Quantum Max Cut on a bipartite graph with 9 vertices and 17 edges

On 9 qubits, hᵢⱼ = (1 − SWAPᵢⱼ)/2 projects on a singlet. Bound the top eigenvalue λ of Σ hᵢⱼ over the 17 edges 1–2, 1–4, 2–3, 2–5, 2–7, 2–8, 2–9, 3–4, 3–6, 4–5, 4–7, 4–8, 4–9, 5–6, 6–7, 6–8, 6–9.

Bounds are rounded outwards (lower ones down, upper ones up). Percentages come from the printed bounds, and the share of λ that the cut achieves is rounded down.

Any state's score bounds λ from below. A maximum cut, {1,3,5,7,8,9} | {2,4,6}, takes every edge, and scores 17/2 as a product state. Singlets on the matching 2–9, 3–6, 4–8 leave 1/4 on the other edges, and score 3 + 14/4 = 6.5.

From above, a star of d edges has Σh ≤ (d+1)/2, so the positive parts of 2⟨h⟩ − 1 form a fractional matching. Its dual, yᵢ + yⱼ ≥ 1 with y = 1 on {2,4,6} (0 elsewhere), gives λ ≤ (17 + 3)/2 = 10.

Squares of Hermitian operators are nonnegative, and expand by h² = h and {hᵢⱼ, hᵢₖ} = (hᵢⱼ + hᵢₖ − hⱼₖ)/2. Images are under the 240 symmetries generated by (8 9), (7 8), (5 7), (3 5) and (2 4).
  (7 − 2(h₁₂ + h₂₃ + h₂₅ + h₂₇ + h₂₈ + h₂₉))² ≤ 49 − 14(h₁₂ + h₂₃ + h₂₅ + h₂₇ + h₂₈ + h₂₉) (non-edges dropped), weight 3, 2 images
  (3 − (h₃₆ + h₅₆ + h₆₇ + h₆₈ + h₆₉))² = 9 − 3(h₃₆ + h₅₆ + h₆₇ + h₆₈ + h₆₉) − 0.5(h₃₅ + h₃₇ + h₃₈ + h₃₉ + h₅₇ + h₅₈ + h₅₉ + h₇₈ + h₇₉ + h₈₉), weight 14
The weighted sum is ≥ 0, with constant 2×3×49 + 14×9 = 420. Dropping non-edges, each coefficient of −h should reach 42:
  1–2, 1–4: 3×14 = 42
  10 edges like 2–3: 3×14 = 42
  3–6, 5–6, 6–7, 6–8, 6–9: 14×3 = 42
So λ ≤ 420/42 = 10.

Diagonalization certifies 9.97796 ≤ λ ≤ 9.97797. Measured from the lower end, the stars are 0.22% off and these squares 0.22%. At level k of a hierarchy, a semidefinite program finds the best sum of squares of degree-k polynomials in Paulis or swaps:
  Pauli level 1 (8 moments): λ ≤ 17.0001, 70% off
  swap level 1 (29 moments): λ ≤ 9.97803, <0.001% off
  Pauli level 2 (29 moments): λ ≤ 9.97802, <0.001% off
  swap level 1 plus products of two edges (44 moments, 0.2 s): λ ≤ 9.97797, <0.001% off

Total spin 9/2 scores 0. For each lower total spin S, the top eigenvalue, and its bound from swap level 1 with ⟨hS²⟩ = S(S+1)⟨h⟩ imposed:
  S = 7/2, irrep [8,1], dimension 9 − 1 = 8: x/2 ≈ 4.321, where x³ − 16x² + 74x − 90 = 0; bound 4.322
  S = 5/2, irrep [7,2], dimension 36 − 9 = 27: x/2 ≈ 7.645, where x⁴ − 44x³ + 704x² − 4836x + 11984 = 0; bound 7.646
  S = 3/2, irrep [6,3], dimension 84 − 36 = 48: x/2 ≈ 9.978, where x³ − 46x² + 686x − 3318 = 0; bound 9.978
  S = 1/2, irrep [5,4], dimension 126 − 84 = 42: 9; bound 9.001
Only S = 3/2 has a bound reaching λ.

By the printed squares alone, the cut achieves 8.5/10 ≥ 85.0% of λ.